Four particles on a line with contact forces, of masses 2, 2, 1 and ∞

In the 1D continuum (ħ = 1), four particles with masses 2, 2, 1 and ∞ have
H = p₁²/4 + p₂²/4 + p₃²/2 − 2δ(x₁₂) − 2δ(x₁₃) − 2δ(x₂₃) − 3δ(x₃₄).
E is the bottom of the spectrum, with particle 4 fixed, with no exchange symmetry imposed. Here xᵢⱼ = xᵢ − xⱼ.

Final and intermediate bounds are rounded outwards (lower ones down, upper ones up). Percentage gaps come from the printed bounds.

1. Pairs. If the momentum k is conjugate to a separation x, the lowest level of ak² − gδ(x) is −g²/(4a). A sum of such terms is at least the sum of their minima, and repulsions can be dropped. If each particle splits its kinetic energy equally among its attractive pairs, they get a = 1/4, 7/24, 7/24, 1/6, and E ≥ −(4/(1/4) + 2·4/(7/24) + 9/(1/6))/4 = −341/14 ≥ −24.36.

2. Local energy. The kinks of ψ = exp(−(1/3)(6|x₁₂| + 4|x₁₃| + 4|x₂₃| + 9|x₃₄|)) cancel every δ. With the particles in a given order, ψ decays along each gap at a rate that sums the coefficients across it. Let Q = Σ (change of rate at a particle)²/(its mass). With rates in units of 1/3, Hψ/ψ = −(1/18)Q. Up to symmetry the orders are
1234: rates 10, 8, 9; Q = 10²/2 + 2²/2 + 1² = 53
1243: rates 10, 8, 17; Q = 10²/2 + 2²/2 + 17² = 341
1324: rates 10, 19, 9; Q = 10²/2 + 9² + 10²/2 = 181
1342: rates 10, 19, 10; Q = 10²/2 + 9² + 10²/2 = 181
1423: rates 10, 19, 17; Q = 10²/2 + 2²/2 + 17² = 341
3124: rates 17, 19, 9; Q = 17² + 2²/2 + 10²/2 = 341
By Barta's inequality a worst order, 1243, gives E ≥ −(1/18)·341 = −341/18 ≥ −18.95.

3. The same ψ as a trial state. An order's weight is its relative multiplicity (1 unless marked) over the product of its rates:
Σ weights = 1/720 + 1/1360 + 1/1710 + 1/1900 + 1/3230 + 1/2907 = 7/1800 ≤ 0.0038889,
Σ weights·Q = 53/720 + 341/1360 + 181/1710 + 181/1900 + 341/3230 + 341/2907 = 449/600 ≥ 0.74833,
so E ≤ −(1/18)·0.74833/0.0038889 ≤ −10.69.

Result: −18.95 ≤ E ≤ −10.69. Relative to the trial state's total binding, 10.69, the gaps are 128% (equal shares) and 77.3% (local energy). Orders equivalent to 1243 hold 18.9% of ψ², and those equivalent to 1234, with the largest weight, hold 35.7%.

The same argument bounds each pair of fragments. Their largest Q add up to one of these values, each shown for one split:
234 and 1: 4²/2 + 13² = 177
124 and 3: 6²/2 + 6²/2 = 36
123 and 4: 10²/2 + 2²/2 + 8² = 116
34 and 12: 9² + 6²/2 + 6²/2 = 117
24 and 13: 4²/2 + 4² = 24
So the break-up threshold is at least −(1/18)·177 ≥ −9.84, and the cluster is bound by at least 0.85.

Second case. Four particles with masses 2, 2, 1 and ∞ have
H = p₁²/4 + p₂²/4 + p₃²/2 − 3δ(x₁₂) − 3δ(x₁₃) − 3δ(x₁₄) − 3δ(x₂₃) − 3δ(x₂₄) − 2δ(x₃₄).

1. Pairs. If each particle splits its kinetic energy equally among its pairs, they get a = 1/6, 1/4, 1/12, 1/4, 1/12, 1/6, and E ≥ −(9/(1/6) + 2·9/(1/4) + 2·9/(1/12) + 4/(1/6))/4 = −91.5.

2. Local energy. The kinks of ψ = exp(−(3|x₁₂| + 2|x₁₃| + 6|x₁₄| + 2|x₂₃| + 6|x₂₄| + 2|x₃₄|)) cancel every δ. With rates in units of 1, Hψ/ψ = −(1/2)Q. Up to symmetry the orders are
1234: rates 11, 16, 14; Q = 11²/2 + 5²/2 + 2² = 77
1243: rates 11, 16, 6; Q = 11²/2 + 5²/2 + 6² = 109
1324: rates 11, 13, 14; Q = 11²/2 + 2² + 1²/2 = 65
1342: rates 11, 13, 11; Q = 11²/2 + 2² + 11²/2 = 125
1423: rates 11, 13, 6; Q = 11²/2 + 7²/2 + 6² = 121
3124: rates 6, 13, 14; Q = 6² + 7²/2 + 1²/2 = 61
By Barta's inequality the worst order, 1342, gives E ≥ −(1/2)·125 = −62.5.

3. The same ψ as a trial state.
Σ weights = 1/2464 + 1/1056 + 1/2002 + 1/1573 + 1/858 + 1/1092 = 115/25168 ≤ 0.0045693,
Σ weights·Q = 77/2464 + 109/1056 + 65/2002 + 125/1573 + 121/858 + 61/1092 ≥ 0.44328,
so E ≤ −(1/2)·0.44328/0.0045693 ≤ −48.50.

Result: −62.5 ≤ E ≤ −48.50. Relative to the trial state's total binding, 48.50, the gaps are 88.7% (equal shares) and 28.9% (local energy). Orders equivalent to 1342 hold 13.9% of ψ², and those equivalent to 1423, with the largest weight, hold 25.5%.

The same argument bounds each pair of fragments. Their largest Q add up to one of these values, each shown for one split:
234 and 1: 8²/2 + 4² = 48
124 and 3: 9²/2 + 9²/2 = 81
123 and 4: 5²/2 + 1²/2 + 4² = 29
34 and 12: 2² + 3²/2 + 3²/2 = 13
24 and 13: 6²/2 + 2²/2 + 2² = 24
So the break-up threshold is at least −(1/2)·81 = −40.5, and the cluster is bound by at least 8.